Free energy of the spin-½ Heisenberg ferromagnet on the CdSO₄ net at T = 3

The infinite CdSO₄ net has sites A and B in each cell (x,y,z). The bonds are A–A(0,1,0), A–B, A–B(0,0,−1), B–B(1,0,0) and their translates, where a bare letter means cell 0. Each site has Pauli matrices σ = (X, Y, Z), and H is the sum of −σᵢ·σⱼ over bonds. Bound f = −T ln tr e^(−H/T) per site.

Bounds are rounded outwards (lower ones down, upper ones up). Gaps and their scale Δ come from the printed numbers, and Δ is rounded up.

Cover the lattice with copies of a tile of N sites. The product of their Gibbs states gives Nf ≤ −T ln tr e^(−H_tile/T) + ⟨cut bonds⟩ (Gibbs–Bogoliubov). For a lower bound, put bonds related by H's symmetries in one class, and divide each coupling in the tile by the share of its class that the tiles keep. H is then the mean of that tiling's symmetric images, and as f is concave in H, Nf is at least the scaled tile's free energy.

The tile 1 = A, 2 = B has these levels.
total spin 0: 3
total spin 1: −1
The trace is 3e^(1/3) + e^(−1) ≈ 4.5547, and the cut bonds average zero, so f ≤ −2.2742. It lacks a class of bond, and so gives no lower bound.

The tile 1 = A(0,−1,0), 2 = B(0,−1,0), 3 = A, 4 = B, repeated by (1,0,0), (0,2,0) and (0,0,1), has these levels.
total spin 0: 3 − 2√3, 3 + 2√3
total spin 1: 1 − 2√2, 1, 1 + 2√2
total spin 2: −3
The trace is 5e^(1) + 3e^(0.609) + e^(0.155) + 3e^(−1/3) + 3e^(−1.276) + e^(−2.15) ≈ 23.38, so f ≤ −2.3639. Scaling 1–2, 3–4 by 2 and 1–3 by 4 makes the trace 5e^(8/3) + 3e^(1.6481) + 4 + 3e^(−4.31) + e^(−16/3) ≈ 91.60, so f ≥ −3.3881.

The tile 1 = A(−1,0,0), 2 = B(−1,0,0), 3 = A, 4 = B, 5 = A(1,0,0), 6 = B(1,0,0), repeated by (3,0,0), (0,1,0) and (0,0,1), has these levels.
total spin 0: 1 − 2√2, 5 − 2√6, 3, 1 + 2√2, 5 + 2√6
total spin 1: −3.325, −2.795, −1.425, 0.022, 1.842, 2.699, 4.280, 6.075, 7.629
total spin 2: −2 − √5, −√13, −1, −2 + √5, √13
total spin 3: −5
With them unrounded, the trace is 7e^(5/3) + 5e^(1.41) + 5e^(1.20) + 3e^(1.11) + 3e^(0.93) + … ≈ 119.51, so f ≤ −2.3917. Scaling 1–2, 3–4, 5–6 by 2 and 2–4, 4–6 by 3 makes the trace 7e^(4) + 5e^(10/3) + 5e^(2.95) + 3e^(2.46) + 3e^(2.10) + … ≈ 720.6, so f ≥ −3.2901.

These are the bounds from the most compact tiles found, with times that leave out that search.
N | bonds kept | f ≥ | f ≤ | time
2 | 1 of 4 | – | −2.2742 | <0.01 s
4 | 3 of 8 | −3.3881 | −2.3639 | 0.01 s
6 | 5 of 12 | −3.2901 | −2.3917 | 0.02 s
8 | 8 of 16 | −3.1977 | −2.4539 | 0.04 s
12 | 13 of 24 | −3.1363 | −2.4793 | 2 s

Now order the sites by z, then y, then x, then letter. Give each a shield, a few earlier sites, and let h be its bonds to earlier sites. By strong subadditivity, f is at least the mean over sites of ⟨h⟩ − T[S(site and shield) − S(shield)]. Each term alone is at least −T ln λmax(R), where R is e^(−h/T) traced over the site.
A has the earlier neighbours A(0,−1,0), B(0,0,−1), and R has eigenvalues 2.000, 2.773 (×3). Its shield then grows by B(−1,0,0), B(0,1,−1), B(0,2,−1), B(0,−1,0).
B has the earlier neighbours A, B(−1,0,0), and R has eigenvalues 2.000, 2.773 (×3). Its shield then grows by B(0,−1,0), A(1,−1,0), B(1,0,−1), B(1,−1,0).
So −(3/2) ln(2.773 × 2.773) gives f ≥ −3.06. The Markov entropy decomposition instead minimizes that mean over density matrices that agree wherever their images under H's symmetries overlap, with shields grown to k sites. Its gap to the best tiling's f ≤ −2.4793 is given relative to Δ = 0.774, the most that the best lower bound lets f lie below −T ln 2.
k | unknown averages | f ≥ | gap/Δ | time
2 | 3 | −3.0595 | 75% | 0.1 s
3 | 15 | −2.9437 | 60% | 0.2 s
4 | 50 | −2.8858 | 53% | 0.6 s
5 | 192 | −2.8625 | 50% | 3 s
6 | 720 | −2.8526 | 48% | 18 s

These are some uncertified averages in the density matrices that attain those bounds, with a dash where none of them holds the sites.
average | k = 2 | k = 3 | k = 6
⟨XX⟩ on A, A(0,1,0) | 0.270 | 0.258 | 0.225
⟨XX⟩ on A, B | 0.270 | 0.253 | 0.225
⟨ZZ⟩ on A, B(−1,0,0) | 0.333 | 0.252 | 0.115
⟨ZZ⟩ on A(0,−1,0), B(−1,0,0) | – | 0.310 | 0.079
⟨ZZ⟩ on B(0,0,−1), B(−1,0,0) | – | 0.312 | 0.079
⟨ZZ⟩ on B, B(0,−1,0) | – | 0.121 | 0.069
⟨ZZ⟩ on B(−1,0,0), B(0,−1,0) | – | 0.133 | 0.066

For comparison, the high-temperature series −T ln 2 − 3T⁻¹ + 2T⁻² + (13/2)T⁻³ is no bound. It is set beside the bounds on f here.
T | k = 5 ≥ | tiles ≤ | series
12 | −8.554 | −8.444 | −8.550
6 | −4.602 | −4.394 | −4.573
3 | −2.863 | −2.479 | −2.616
3/2 | −2.274 | −1.633 | −0.225
3/4 | −2.118 | −1.295 | 14.443